Ground-state bootstrap of a pair of quartic oscillators

On the whole of ℝ², with ħ = 1, H = ½(p_x² + p_y²) + V and
  V = 0.1(x⁴ + y⁴) + 0.5xy − 0.1(x + y).
Bound the ground energy E₀ on both sides.

Bounds, including derived ones, are rounded outwards (lower ones down, upper ones up). Widths, growth factors and percentages come from the printed numbers, and keep two significant digits.

Expanded, V = 0.1x⁴ + 0.1y⁴ + 0.5xy − 0.1x − 0.1y. The ground state is invariant under (x, y) → (y, x). The partial derivatives of V are
  V_x = 0.4x³ + 0.5y − 0.1
  V_y = 0.4y³ + 0.5x − 0.1
Stationarity, ⟨[H, O]⟩ = 0, gives
  O = xp_x: ⟨p_x²⟩ = 0.4⟨x⁴⟩ + 0.5⟨xy⟩ − 0.1⟨x⟩
  O = p_x: 0.4⟨x³⟩ + 0.5⟨y⟩ − 0.1 = 0
So E₀ = ⟨ε⟩, with ε = 0.3x⁴ + 0.3y⁴ + xy − 0.15x − 0.15y.

Every state has ⟨O†O⟩ ≥ 0, and the ground state also has ⟨O†[H, O]⟩ ≥ 0, as O cannot lower its energy. For O = ∂_x + W, with a polynomial W, these are ⟨P⟩ ≥ 0 and ⟨N⟩ ≥ 0, where
  P = xV_x + W² − W_x, N = ½V_xx − 2WV_x + 0.5|∇W|², and likewise in the other variables.

From below:
  O = ∂_x − 0.1 + 0.6x + 0.4y: P₁ = 0.4x⁴ + 0.36x² + 0.98xy + 0.16y² − 0.22x − 0.08y − 0.59
  O = ∂_y − 0.1 + 0.4x + 0.6y: P₂ = 0.4y⁴ + 0.16x² + 0.98xy + 0.36y² − 0.08x − 0.22y − 0.59
  ε − 0.5P₁ − 0.5P₂ = 0.1x⁴ + 0.1y⁴ − 0.26x² + 0.02xy − 0.26y² + 0.59
This equals 0.21 + Σ vᵀGv, where the positive pivots of G's Gaussian elimination show that it is a sum of squares:
  v = (y², x², 1), G = [0.1, 0, −0.1353; 0, 0.1, −0.1353; −0.1353, −0.1353, 0.38], pivots ≈ 0.10, 0.10, 0.014
  v = (y, x), G = [0.0106, 0.01; 0.01, 0.0106], pivots ≈ 0.011, 0.0012
Hence E₀ ≥ 0.21.

From above:
  O = ∂_x + 1.4x + 0.1y: N₃ = −1.12x⁴ − 0.08x³y + 0.6x² − 1.4xy − 0.1y² + 0.28x + 0.02y + 0.985
  O = ∂_y + 0.1x + 1.4y: N₄ = −0.08xy³ − 1.12y⁴ − 0.1x² − 1.4xy + 0.6y² + 0.02x + 0.28y + 0.985
  −ε − 0.33N₃ − 0.33N₄ − 0.06V_x − 0.06V_y = 0.0696x⁴ + 0.0264x³y + 0.0264xy³ + 0.0696y⁴ − 0.024x³ − 0.024y³ − 0.165x² − 0.076xy − 0.165y² + 0.021x + 0.021y − 0.6381
This equals −0.88 + vᵀGv:
  v = (y², xy, x², y, x, 1), G = [0.0696, 0.0132, −0.004, −0.012, 0.0028, −0.086; 0.0132, 0.008, 0.0132, −0.0028, −0.0028, −0.036; −0.004, 0.0132, 0.0696, 0.0028, −0.012, −0.086; −0.012, −0.0028, 0.0028, 0.007, −0.002, 0.0105; 0.0028, −0.0028, −0.012, −0.002, 0.007, 0.0105; −0.086, −0.036, −0.086, 0.0105, 0.0105, 0.2419], pivots ≈ 0.070, 0.0055, 0.034, 0.0045, 0.0040, 0.013
Hence E₀ ≤ 0.88.

Give weight 1 to x and y and weight 2 to each momentum. Both conditions, for all O up to a total weight, and stationarity, for products of two such O, form a semidefinite program in the moments. Its least and greatest ⟨H⟩ bound E₀, and its duals are checked exactly. The width between the bounds is relative to the zero-point energy, E₀ − min V ≈ 0.863.

constraints | free moments | lower | upper | width | seconds
⟨V⟩ with position moments only | 8 | −0.3176 | none | — | 0.02
weight 2, without ⟨O†[H, O]⟩ ≥ 0 | 7 | 0.241 | none | — | 0.02
weight 2 (8 operators) | 10 | 0.241 | 0.831 | 0.68 | 0.04
weight 3 (16 operators) | 20 | 0.5408 | 0.600 | 0.069 | 0.07
weight 4 (30 operators) | 30 | 0.545557 | 0.5471 | 0.0018 | 0.2
weight 5 (50 operators) | 48 | 0.54559920 | 0.5456051 | 6.8×10⁻⁶ | 1
weight 6 (80 operators) | 65 | 0.545599369 | 0.545599394 | 2.9×10⁻⁸ | 3

Trial states give E₀ ≤ 0.612 (Hartree product) and E₀ ≤ 0.545599373 (44 oscillator states a variable). The bootstrap's upper bound passes the first at weight 3.

With constraints left out at weight 4, each bound's distance from the opposite end of the best interval, [0.545599369, 0.545599373], grows by the factor in brackets:

restriction | lower | upper
momenta appear in no product | 0.5372 (×200) | 0.771 (×150)
no product of two momenta | 0.54527 (×7.8) | 0.5479 (×1.5)
no O above weight 2 mixes variables | 0.54498 (×15) | 0.5541 (×5.7)
⟨O†O⟩ only without momenta | 0.411 (×3200) | 0.609 (×42)
⟨O†O⟩ only to weight 3 | 0.5427 (×68) | 0.572 (×18)

The same constraints bound other means. The further columns are uncertified.

mean of | certified at weight 4 | a loose optimum at weight 2, without ⟨O†[H, O]⟩ ≥ 0 | Hartree product state
x | [0.0797, 0.0809] | 0.047 | 0.087
x² | [0.7424, 0.7473] | 1.37 | 0.62
xy | [−0.2893, −0.2836] | −0.88 | 0.0076
x⁴ | [1.422, 1.433] | 1.89 | 1.05
p_x² | [0.4192, 0.4207] | 0.31 | 0.42

O = x − y − 0.01x² + 0.01y² − 0.04x³ + 0.03x²y − 0.03xy² + 0.04y³ has zero mean, ⟨O[H, O]⟩ ≤ 0.7791 and ⟨O²⟩ ≥ 1.6313, so E₁ − E₀ ≤ 0.478 (diagonalization gives 0.472). A Gaussian with variances 0.59 and 0.59, centred at (0.08, 0.08), gives E₀ ≤ 0.6244, above the best upper bound by 9.1% of the zero-point energy. The harmonic approximation min V + ½Σω, with min V ≈ −0.3175 and ω ≈ 0.988, 1.418, gives 0.8855, which is provably too high.